A quantum dot of six unit cubes in two layers

Layer 1:
A · ·
B C ·
D · ·

Layer 2:
· · ·
· E F
· · ·

Layers are stacked along z, with x to the right and y up the page. Bound the lowest eigenvalue λ of the continuum −∇² in the union of A to F, with ψ = 0 on its surface. Where is the coarse lower bound's slack?

Bounds are rounded outwards (lower ones down, upper ones up). Gaps come from the printed bounds.

Enlarging the dot lowers λ, so the enclosing 3×3×2 box gives λ ≥ π²(1/9 + 1/9 + 1/4) ≥ 4.660. The ball of the same volume 6, with a radius just under 1.1273, lies lower too (Faber–Krahn), so λ ≥ π²/1.1273² ≥ 7.766. Along a wall-to-wall chord of length ℓ, the kinetic energy is at least π²/ℓ² per unit probability. Summed over the axis-parallel chords through a point, 1/ℓ² is 1/9 + 1/4 + 1 = 49/36 in B; 1/4 + 1/4 + 1 = 3/2 in C and E; 1/9 + 1 + 1 = 19/9 in A and D; 1/4 + 1 + 1 = 9/4 in F. So λ ≥ 49π²/36 ≥ 13.43.

A plane section, which costs at least its own lowest level (certified separately), can replace two of the chords. Each cube then pays for its section and for the chord normal to it.

normal | sections and their lower bounds | a cheapest cube | λ ≥
x | ABD 10.96; CE 12.33; F 19.73 | B: 10.96 + π²/4 | 13.42
y | BCEF 8.58; A, D 19.73 | B: 8.58 + π²/9 | 9.67
z | ABCD 8.10; EF 12.33 | C: 8.10 + π²/4 | 10.56

The inscribed 1×3×1 box ABD gives λ ≤ 19π²/9 ≤ 20.84. A better trial state mixes the normalized ground states of four boxes, each extended by zero: u₁ on ABD (1×3×1, level 20.84), u₂ on BC (2×1×1, level 22.21), u₃ on CE (1×1×2, level 22.21) and u₄ on EF (2×1×1, level 22.21). Where they overlap, (∫uᵢuⱼ, ∫∇uᵢ·∇uⱼ) is (0.429, 5.78) for u₁u₂; (0.360, 5.34) for u₂u₃ and u₃u₄. These are rounded to the safe side, and ψ = 10u₁ + 9u₂ + 5u₃ + 2u₄ has ∫ψ² ≥ 326.82 and ∫|∇ψ|² ≤ 6154.9, so λ ≤ 18.84.

Hersch's method gives each shared face its own number p, and adds p∫ψ² over that face to the energy on one side and −p∫ψ² on the other, which changes nothing in total. Each cube then separates into intervals with these Robin coefficients at their ends (∞ at walls), and λ is at least the lowest cube's level. The table gives each interval's two coefficients and its ground state, with rounded constants and coordinates measured within the cube, and adds up the exact levels, each rounded down.

cube | x ends: ground state | y | z | level ≥
A | (∞, ∞): sin(πx) | (−2, ∞): sinh(1.92(1−y)) | (∞, ∞): sin(πz) | 9.86 − 3.67 + 9.86 = 16.05
B | (∞, 0.2): sin(1.69x) | (2, 2): cos(1.72y − 0.86) | (∞, ∞): sin(πz) | 2.85 + 2.96 + 9.86 = 15.67
C | (−0.2, ∞): sin(1.43(1−x)) | (∞, ∞): sin(πy) | (∞, 0.8): sin(1.96z) | 2.05 + 9.86 + 3.83 = 15.74
D | (∞, ∞): sin(πx) | (∞, −2): sinh(1.92y) | (∞, ∞): sin(πz) | 9.86 − 3.67 + 9.86 = 16.05
E | (∞, 2): sin(2.29x) | (∞, ∞): sin(πy) | (−0.8, ∞): sin(0.759(1−z)) | 5.23 + 9.86 + 0.57 = 15.66
F | (−2, ∞): sinh(1.92(1−x)) | (∞, ∞): sin(πy) | (∞, ∞): sin(πz) | −3.67 + 9.86 + 9.86 = 16.05

Hence λ ≥ 15.66, set by E, which beats the planes' 13.42. Subdividing tightens this. Each row below uses the optimal p on its grid for the lower bound, and Rayleigh–Ritz with piecewise triquadratic functions for the upper one. Graded parts grow as 1:3:5 from both ends.

parts per side | numbers p | functions | lower | upper | gap/upper | time
1 | 5 | 11 | 15.75 | 17.73 | 11% | 8 ms
2 equal | 92 | 207 | 16.28 | 17.47 | 6.8% | 30 ms
4 equal | 944 | 2303 | 16.78 | 17.31 | 3.1% | 0.2 s
4 graded | 944 | 2303 | 16.91 | 17.29 | 2.2% | 0.2 s
6 graded | 3420 | 8591 | 17.07 | 17.26 | 1.1% | 1.0 s

With undivided cubes, the best p makes all 6 levels equal, and their Lagrange multipliers act as probabilities. On the best trial state the 6 inequalities have a total slack of 17.26 − 15.75 ≈ 1.5. The shares, uncertified, are:

cube | multiplier | trial probability | slack
B | 38.1% | 46.7% | 39.6%
C | 32.4% | 30.7% | 38.8%
E | 17.1% | 10.8% | 15.0%
A, D (each) | 4.5% | 5.2% | 2.8%
F | 3.4% | 1.4% | 1.0%